²⁴F in the d5/2–s1/2–d3/2 shell model with pairing and quadrupole forces, spin 5

²⁴F is modelled as one proton and seven neutrons outside an inert ¹⁶O core, in the finite basis of the orbits 0d5/2, 1s1/2 and 0d3/2 at ε = 0, 0.9 and 5.1 MeV. They interact only through isovector pairing of time-reversed states, with G = 0.5 MeV (so that a J = 0 pair in one orbit gains (j + ½)G), and the force −0.4 MeV·(r₁r₂/b²)² P₂(cos θ₁₂) between distinct nucleons, for oscillator orbitals of length b. Bound E, the lowest of the 156 levels with spin I = 5.

Bounds are rounded outwards (lower ones down, upper ones up). Gaps come from the printed numbers, and each set of other percentages is rounded to sum to 100%, counting any unlisted rest.

Diagonal elements of the interaction V, in MeV:
d5/2–d5/2, J = 0…5: −2.62, −0.74, −0.11, 0.46, 0.56, −0.40
d5/2–s1/2, J = 2, 3: 0.16, −0.80 (T = 0) and −0.16, 0.80 (T = 1)
d5/2–d3/2, J = 1…4: −0.87, 0.30, 0.43, −0.40 (T = 0) and −0.70, −0.08, 0.80, −0.16 (T = 1)
s1/2–s1/2, J = 0, 1: −0.50, 0
s1/2–d3/2, J = 1, 2: −0.80, −0.16 (T = 0) and 0.80, 0.16 (T = 1)
d3/2–d3/2, J = 0…3: −1.98, −0.20, 0.59, −0.20
Between J = 0 pairs in d5/2, s1/2, d3/2, V ≈ [−2.62, −2.25, −1.57; −2.25, −0.50, −1.84; −1.57, −1.84, −1.98].

Average over all determinants of protons (d5/2)¹, neutrons (d5/2)⁶ (s1/2)¹. Pair counts times means of the unrounded V, isospin 0 then 1, are 3.5·(−0.160) + 17.5·0.124 for d5/2–d5/2 and 0.5·(−0.400) + 6.5·0.400 for d5/2–s1/2. With Σε = 0.9, this centroid, taken without regard to spin, is 4.91.

H is the sum over 28 pairs of V + (ε₁ + ε₂)/7, whose lowest eigenvalues, with their (J, T), are at least −5.139 (0, 1), −2.204 (1, 0), −1.680 (3, 0) and −1.470 (2, 1). So E ≥ 28·(−5.139) ≥ −143.90. By Yang's bound one pair state holds at most 8·18/(2·24) = 3 pairs, so filling the multiplets gives E ≥ 9·(−5.139) + 9·(−2.204) + 10·(−1.680) ≥ −82.89.

Minimizing ⟨H⟩ over two-body density matrices that obey necessary conditions gives a lower bound. Coupled to good angular momentum, the matrix has 63 entries, with ⟨I²⟩ = 30 (which fixes the spin only on average) and ⟨T²⟩ ≥ 12. D, Q and G require ⟨O†O⟩ ≥ 0 for O = aa, a†a† and a†a, and T1 and T2 require ⟨O†O + OO†⟩ ≥ 0 for a†a†a† and a†a†a, in blocks labelled by the rank and isospin of O. Where a row's optimum clearly violates a block not yet imposed, one is named. The last row gives up isospin averaging, to fix exactly Z = 1 valence proton.
conditions | blocks, largest size | E ≥ | gap | violated eigenvalue | time
D | 10, 5 | −74.32 | 1417% | G(1, 0): −3.7 | 30 ms
DQ | 20, 5 | −73.83 | 1408% | G(1, 0): −3.0 | 50 ms
DG | 22, 8 | −5.96 | 189% | T2(5/2, 1/2): −0.15 | 80 ms
DQG | 32, 8 | −5.96 | 189% | T2(5/2, 1/2): −0.15 | 90 ms
+T1 | 45, 22 | −5.18 | 175% | T2(1/2, 1/2): −0.14 | 0.2 s
+T2 | 60, 66 | −0.54 | 92% | – | 1 s
+sharp Z | 64, 130 | 2.45 | 38% | – | 23 s
From above, diagonalization (305 states, 30 ms) gives 4.59. So 2.45 ≤ E ≤ 4.59 MeV, with the lower bound from the +sharp Z row, whose own certificate isn't printed. Gaps to that upper bound are shares of 5.57 MeV, the depth of V's lowest eigenvalue.

In the trial state, the DQG certificate's squares make up its gap of 10.55 MeV (G 52%, D 48%). Of its 12 G blocks, these matter most. Listed, from unrounded values, are the lowest eigenvalue at the DQ optimum, the MeV lost if the block is dropped, its squares' value in the trial state, and the main transitions in its leading square (where that is well determined).
block | eigenvalue | loss | value | transitions
(3, 0) | −1.20 | 9.3 | 2.74 | 37% s1/2→d5/2, 26% d5/2→d5/2, 21% d5/2→s1/2
(1, 0) | −3.00 | 7.5 | 0.78 | 67% d3/2→d5/2, 21% d3/2→d3/2, 9% s1/2→s1/2
(2, 0) | −1.57 | 3.6 | 1.35 | 68% d3/2→d5/2, 15% d5/2→d5/2, 5% d3/2→s1/2
(4, 0) | −0.60 | 0.074 | 0.16 | 90% d3/2→d5/2, 8% d5/2→d3/2
(5, 0) | −0.42 | 0.030 | 0.36 | 100% d5/2→d5/2
(0, 0) | 0.82 | 0.019 | 0.06 | –

The orbits' occupations (uncertified), and the number of pairs in the fullest J = 0 isotriplet:
optimum | d5/2 | s1/2 | d3/2 | pairs
DQ | 3.68 | 2.00 | 2.32 | 15.77
DQG | 5.21 | 1.36 | 1.43 | 2.22
+T1 | 4.71 | 1.50 | 1.79 | 2.25
+T2 | 5.33 | 1.40 | 1.28 | 1.56
diagonalization | 5.71 | 1.44 | 0.85 | 0.96

With ⟨H⟩ ≤ 4.59 added, the last rung proves that the lowest state has, on average, 4.37 to 6.50 nucleons in d5/2, 0.28 to 2.31 in s1/2 and 0.21 to 2.15 in d3/2. So d5/2 holds at least 0.50 fewer than the 7 of simple filling.